Weighted clusters for the spin-1/2 ring-exchange model on a four-coordinated hexagonal net, J = (1, 0.4, 0.2), K = −0.2

Spins 1/2 sit on an infinite four-coordinated hexagonal net. Its 3D cell has twelve sites (A1 to A12), and A11(1,0,0) is A11 shifted by (1,0,0) cells. Each cell's 24 bonds form three symmetry classes:
class 1, J₁ = 1: A1–A3, A1–A4, A2–A5, A2–A11(1,0,0), A3–A6, A4–A8(0,0,1), A5–A10, A6–A7, A7–A8, A9–A10, A9–A12, A11–A12(−1,0,1) (making chains)
class 2, J₂ = 0.4: A1–A2, A3–A5, A4–A11(1,0,0), A6–A10, A7–A9, A8–A12 (making dimers)
class 3, J₃ = 0.2: A1–A11, A2–A3(1,1,0), A4–A12(0,1,1), A5–A6(0,1,0), A7–A10(1,0,0), A8–A9(1,1,0) (making dimers)
H = Σ J Sᵢ·Sⱼ + K Σ R counts each bond once, with K = −0.2 and ħ = 1. Each cell has a term R on the rings A1–A2–A5–A3, A1–A2–A11(1,0,0)–A4, A3–A5–A10–A6, A4–A8(0,0,1)–A12(0,0,1)–A11(1,0,0), A6–A7–A9–A10 and A7–A8–A12–A9. It is the cyclic permutation of the four spins plus its inverse. Bound the ground-state energy per site, e.

Bounds are rounded outwards (lower ones down, upper ones up). Unless stated otherwise, gaps and percentages come from the printed numbers.

Let c₁, c₂, c₃ be the means of ⟨S·S⟩ over each class and r that of ⟨R⟩ over the rings. Then e = c₁ + 0.2 c₂ + 0.1 c₃ − 0.1 r. One bond has S·S = −3/4, 1/4 at total spin 0, 1, with levels −0.75, 0.25 in class 1; −0.3, 0.1 in class 2; −0.15, 0.05 in class 3. R lies between −2 and 2. Term by term, e ≥ −0.75 − (1/2) × 0.3 − (1/2) × 0.15 − (1/2) × 0.4 = −1.1750.

Any state bounds e from above. These repeat a unit along the given cell vectors, perhaps with commuting or disjoint gates on top, so that interval arithmetic can evaluate them on the infinite lattice.
optimized unit | repeated by | e ≤
24 unentangled spins | (1,2,0) (1,0,0) (0,0,1) | −0.3083
one 12-site cluster | (1,0,0) (0,1,0) (0,0,1) | −0.5210
one 12-site cluster joined by two 4-site gates | (1,0,0) (0,1,0) (0,0,1) | −0.5309

For Anderson's cluster bound, spread one cell's total couplings, 12 for c₁, 2.4 for c₂, 1.2 for c₃ and −1.2 for r, over the matching terms in a cluster, to make an operator W. Averaged over its symmetry copies, ⟨W⟩ = 12e in the ground state, so e ≥ λ/12 for its lowest eigenvalue λ. The weights can be tuned, and other terms added with weights that cancel over equivalent places, since neither changes that average. These are five of 46 clusters tried with tuned weights, each the best trade-off of bound and simplicity in its size range, except II, picked as a weaker contrast:
I, A1 with its four neighbours and two further sites: A1, A2, A3, A4, A11, A5, A11(1,0,0)
II, a class-3 bond with four of its six neighbours and two further sites: A1, A11, A3, A12(−1,0,1), A2, A4(−1,0,0), A5, A8(−1,0,1)
III, a class-1 bond with five of its six neighbours and two further sites: A1, A3, A5, A2, A4, A6, A2(−1,−1,0), A11(1,0,0), A10
IV, a square with six of its eight neighbours: A1, A2, A5, A3, A6, A11(1,0,0), A4, A10, A11, A6(0,1,0)
V, A1 with its four neighbours and eight further sites: A1, A2, A3, A4, A11, A5, A11(1,0,0), A12(−1,0,1), A12(0,1,1), A2(−1,−1,0), A2(−1,0,0), A6, A8(0,0,1)

The table has certified lower bounds on e, with the number of free weights in brackets. The gap is from a row's best bound to the best trial state's energy, relative to 0.5059, that state's depth below the infinite-temperature energy −0.025.
cluster | sites | bonds by class | equal weights | tuned weights | added pair terms | added four-site terms | gap | seconds
I | 7 | 4+3+1 | −0.6513 | −0.6052 (6) | −0.6051 (9) | −0.6051 (27) | 15% | 0.1
II | 8 | 4+4+1 | −0.9109 | −0.9096 (2) | none free | none free | 75% | 0.2
III | 9 | 6+4+1 | −0.6620 | −0.5986 (10) | −0.5966 (20) | −0.5962 (134) | 13% | 3
IV | 10 | 6+4+2 | −0.6580 | −0.5966 (4) | −0.5957 (7) | −0.5954 (25) | 13% | 0.5
V | 13 | 8+3+3 | −0.6193 | −0.5864 (12)* | −0.5779 (40) | not run | 9.3% | 26
A * marks a search that stopped early. On V, tuned weights close 37% of the gap from −0.6193 and added pair terms 9.6%. The 7 sites of I beat the 8 of II by 0.3045.

Number the sites of V from 1 to 13. Each row's terms share its weight evenly.
for | terms | equal weight | mean in a ground state of that W | tuned weight
c₁ | 1–3 | 1.5 | −0.360 | 4.1
c₁ | 1–4 | 1.5 | −0.360 | 4.1
c₁ | 2–6 | 1.5 | −0.394 | −0.1
c₁ | 2–7 | 1.5 | −0.394 | −0.1
c₁ | 3–12 | 1.5 | −0.366 | 1.9
c₁ | 4–13 | 1.5 | −0.366 | 1.9
c₁ | 5–8 | 1.5 | −0.499 | 0.1
c₁ | 5–11 | 1.5 | −0.499 | 0.1
c₂ | 1–2 | 0.8 | −0.381 | 1.2
c₂ | 3–6 | 0.8 | −0.423 | 0.6
c₂ | 4–7 | 0.8 | −0.423 | 0.6
c₃ | 1–5 | 0.4 | −0.058 | 0.6
c₃ | 3–10 | 0.4 | −0.153 | 0.3
c₃ | 4–9 | 0.4 | −0.153 | 0.3
r | 1–2–6–3 | −0.6 | 1.205 | −0.6
r | 1–2–7–4 | −0.6 | 1.205 | −0.6
Equal weights let c₁ be −0.499 on 5–8 but −0.360 on the equivalent 1–4. Tuning gives these two terms the weights 0.10 and 4.1, and both means become −0.399 in a mixture of the tuned W's lowest states. For total Sᶻ = 1/2, 3/2, 5/2, 7/2, 9/2, W's lowest levels are −7.0368, −7.0368, −7.0368, −6.8160, −5.2338, and no other sector goes below the least of them. With these rounded weights, interval Cholesky factorization proves W ≥ −7.0368, so e ≥ −0.5864.

That optimum still tells apart operators that the lattice makes equivalent. Added terms equalize the sets (a), (b) and (c) in turn, each the best of up to four tried, using eight of the 28 further free weights.
set | added terms | mean just before its turn | weight
(a) | S·S on 5–9 | −0.215 | −0.02
(a) | S·S on 5–10 | −0.215 | −0.02
(a) | S·S on 6–11 | 0.160 | 0.04
(b) | S·S on 1–10 | 0.064 | −0.36
(b) | S·S on 1–11 | 0.023 | −0.11
(b) | S·S on 4–5 | 0.103 | 0.27
(b) | S·S on 9–13 | 0.172 | 0.2
(c) | S·S on 1–8 | 0.065 | 0
(c) | S·S on 1–9 | 0.043 | −0.43
(c) | S·S on 3–5 | 0.082 | 0.22
(c) | S·S on 10–12 | 0.144 | 0.21
The 16 earlier weights are now 4.1, 4.07, 0.06, 0.06, 1.89, 1.82, 0, 0, 1.36, 0.55, 0.49, 0.71, 0.27, 0.22, −0.6, −0.6. With this rounding, W ≥ −6.9571, so e ≥ −0.5798, a gain of 0.0066. With unrounded weights, the three steps bring 33.3%, 43.3% and 23.4% of the gain. The table's −0.5779 comes from a separate certificate, with all 40 free weights tuned to seven decimals.

The best lower bound is the table's entry for V with added pair terms, whose certificate isn't printed. So −0.5779 ≤ e ≤ −0.5309, which is 0.2226 to 0.2696 below the unentangled state's −0.3083. Diagonalizing 12 sites with periods (1,0,0) (0,1,0) (0,0,1) gives an uncertified −0.5450.
uncertified mean | optimum of cluster V | best trial state | difference × coefficient in e
c₁ | −0.3965 | −0.3523 | 0.0442
c₂ | −0.3388 | −0.3882 | −0.0099
c₃ | −0.0554 | 0.0000 | 0.0055
r | 1.0801 | 1.0099 | 0.0070
The last column adds up to 0.0468, which differs from cluster V's gap of 0.0470 owing to rounding.

Retuning cluster V, without added terms, at other values of K gives these bounds, beside its uncertified means:
K | e ≥ | c₁ | c₂ | c₃ | r
−0.8 | −0.9803 | −0.31 | −0.48 | −0.07 | 1.43
−0.6 | −0.8394 | −0.33 | −0.46 | −0.08 | 1.38
−0.4 | −0.7055 | −0.35 | −0.42 | −0.10 | 1.29
0 | −0.5091 | −0.45 | −0.23 | −0.16 | 0.39
0.2 | −0.5268 | −0.41 | −0.15 | −0.16 | −0.76
0.6 | −0.8152 | −0.26 | −0.10 | −0.08 | −1.75
Used as a trial state at another K, the original ground state has energy e + (0.5 r)(K + 0.2), which can't be below that row's bound. Since e ≤ −0.5309, K = 0 gives r ≥ (−0.5091 + 0.5309)/0.1 ≥ 0.218 and K = −0.8 gives r ≤ (−0.9803 + 0.5309)/(−0.3) ≤ 1.498.